Band minimum with Rashba spin–orbit coupling, in an oblique lattice with plane group p2

A spin-½ particle in the infinite plane has H = p² + p₁σy − p₂σx + V, where p₁ and p₂ are the components of −i∇ along ∇x and across it (on the side of ∇y), and

V = 0.3 C₁ − 0.2 C₂
C₁ = cos y
C₂ = cos(x + y)

The coordinates are the phases bᵢ·r of the cell's reciprocal basis, so ∇² = ∂x² + 0.5∂x∂y + 1.25∂y², with energies in units of ħ²b₁²/2m. Reciprocal vectors G = (h, j) have integer entries, and |G|² = h² + 0.5hj + 1.25j². Bound its least energy E₁ over all Bloch vectors. Γ is the point k = 0.

Bounds are rounded outwards (lower ones down, upper ones up), and squared distances are rounded up. Percentages come from the printed numbers.

Term by term, V ≥ v = −(0.3×1 + 0.2×1) = −0.5. First bound E₀, the least energy of p² + V, whose eigenfunction is positive and so fully symmetric.

function | t = p² | mean square
f₁ = 1 | 0 | 1
f₂ = cos x | 1 | 1/2
f₃ = cos y | 1.25 | 1/2
f₄ = cos(x + y) | 2.75 | 1/2
f₅ = cos 2y | 5 | 1/2
f₆ = cos(x + 2y) | 7 | 1/2

C₁f₁ = f₃
C₂f₁ = f₄
Vf₁ = 0.3 f₃ − 0.2 f₄
C₁f₃ = (1/2) f₁ + (1/2) f₅
C₂f₃ = (1/2) f₂ + (1/2) f₆
Vf₃ = 0.15 f₁ − 0.1 f₂ + 0.15 f₅ − 0.1 f₆

Orthogonal to f₁ and f₃, p² + V ≥ t + v ≥ 1 − 0.5 = 0.5. So E = −0.045 is a lower bound if the Schur complement of p² + V − E on f₁ and f₃ is nonnegative. Each other function lowers that by at most the product of its couplings over t + v − E, which leaves [[a, b], [b, c]], with
a = 0.045 − 0.02/2.295 ≥ 0.0362
c = 0.6475 − 0.005/0.545 − 0.01125/4.545 − 0.005/6.545 ≥ 0.635
b = 0.15
As a > 0 and ac ≥ b², E₀ ≥ −0.045. From above, f₁ + u f₃ has energy (0.3 u + 0.625 u²)/(1 + 0.5 u²), and u = −0.23 gives E₀ ≤ −0.035. More functions give −0.0428 ≤ E₀ ≤ −0.0427.

Without V the least energy is min [p² − |p|] = −0.25, so E₁ ≥ −0.750. Multiplying the minimizing spinor plane wave by that eigenfunction gives E₁ ≤ E₀ − 0.25 ≤ −0.292. Completing squares, H = (p₁ + 0.5σy)² + (p₂ − 0.5σx)² − 0.5 + V. A gauge field, even a matrix one, can't bring the kinetic energy below that of the spinor's modulus, so this diamagnetic inequality gives E₁ ≥ E₀ − 0.5 ≥ −0.543. Or give a share s of p² to the spin terms and the rest to V, and add the two parts' least energies. These rows include the best of s = 0.1, 0.2, …, 0.9:

s | spin part ≥ | lattice part ≥ | E₁ ≥
0.5 | −0.500 | −0.083 | −0.583
0.7 | −0.358 | −0.129 | −0.487
0.9 | −0.278 | −0.253 | −0.531

V's symmetries, with the spin turned to match, and time reversal leave 1/2 of the zone, a polygon with corners (5/38, −10/19), (−5/38, 10/19), (23/38, −8/19), (15/38, 8/19) and (15/38, −11/19). Keep 82 spinor waves, and use H ≥ p² − |p| − 0.5 on the rest, with |p| ≥ |G| − max |k|, in a Schur complement at energy 0.5, to get a lower matrix. Cut the domain into cells, and let μ be the lower matrix's least eigenvalue at k, which is at most the lowest band there. For any point c, μ − |k − c|² is concave in k, so its least value at the corners bounds the whole cell. With rounded entries, eight triangles give E₁ ≥ −0.402:

corners | μ there | c | squared distance to c | least difference
(0, 0), (−5/38, 10/19), (15/38, 8/19) | −0.138, −0.321, −0.337 | (0.15, 0.41) | 0.264, 0.080, 0.062 | −0.402
(5/38, −10/19), (0, 0), (5/19, −1/19) | −0.321, −0.138, −0.275 | (0.19, −0.32) | 0.063, 0.134, 0.105 | −0.384
(5/38, −10/19), (23/38, −8/19), (15/76, −11/38) | −0.321, −0.337, −0.297 | (0.38, −0.47) | 0.073, 0.060, 0.058 | −0.397
(5/38, −10/19), (23/38, −8/19), (15/38, −11/19) | −0.321, −0.337, −0.337 | (0.38, −0.47) | 0.073, 0.060, 0.015 | −0.397
(15/76, −11/38), (23/38, −8/19), (5/19, −1/19) | −0.297, −0.337, −0.275 | (0.46, −0.3) | 0.068, 0.031, 0.091 | −0.368
(5/19, −1/19), (0, 0), (15/38, 8/19) | −0.275, −0.138, −0.337 | (0.34, 0.23) | 0.117, 0.221, 0.054 | −0.392
(5/19, −1/19), (1/2, 0), (15/38, 8/19) | −0.275, −0.321, −0.337 | (0.35, 0.23) | 0.120, 0.072, 0.052 | −0.395
(5/19, −1/19), (23/38, −8/19), (1/2, 0) | −0.275, −0.337, −0.321 | (0.56, −0.23) | 0.102, 0.044, 0.063 | −0.384

Ritz's value at about (0.327, −0.559), found by the bisection below, gives E₁ ≤ −0.339195. The slack is the distance to the best upper bound, as a share of E₀ − E₁ ≈ 0.296. Now bisect the worst cell repeatedly, each half keeping its parent's bound if that is better. Here the corner values and distances aren't rounded.

method | E₁ ≥ | slack | time
diamagnetic | −0.543 | 69% | –
sharing, s = 0.7 | −0.487 | 50% | –
three triangles | −0.672 | 112% | 11 ms
eight triangles | −0.400 | 21% | 44 ms
30 triangles | −0.351 | 4.0% | 0.2 s
120 triangles | −0.339213 | 0.0061% | 0.8 s

So −0.339213 ≤ E₁ ≤ −0.339195. At Γ the band is at least −0.138, so the minimum isn't there. The spin terms gain between 1.18 and 1.19 times what they do without V. At other couplings:

spin–orbit terms times | E₀ − E₁ | without V | a near-best k
0.5 | [0.069, 0.070] | 0.063 | (0.25, −0.07)
1 | [0.296, 0.297] | 0.250 | (0.33, −0.56)
1.5 | [0.660, 0.661] | 0.563 | (0.40, −0.38)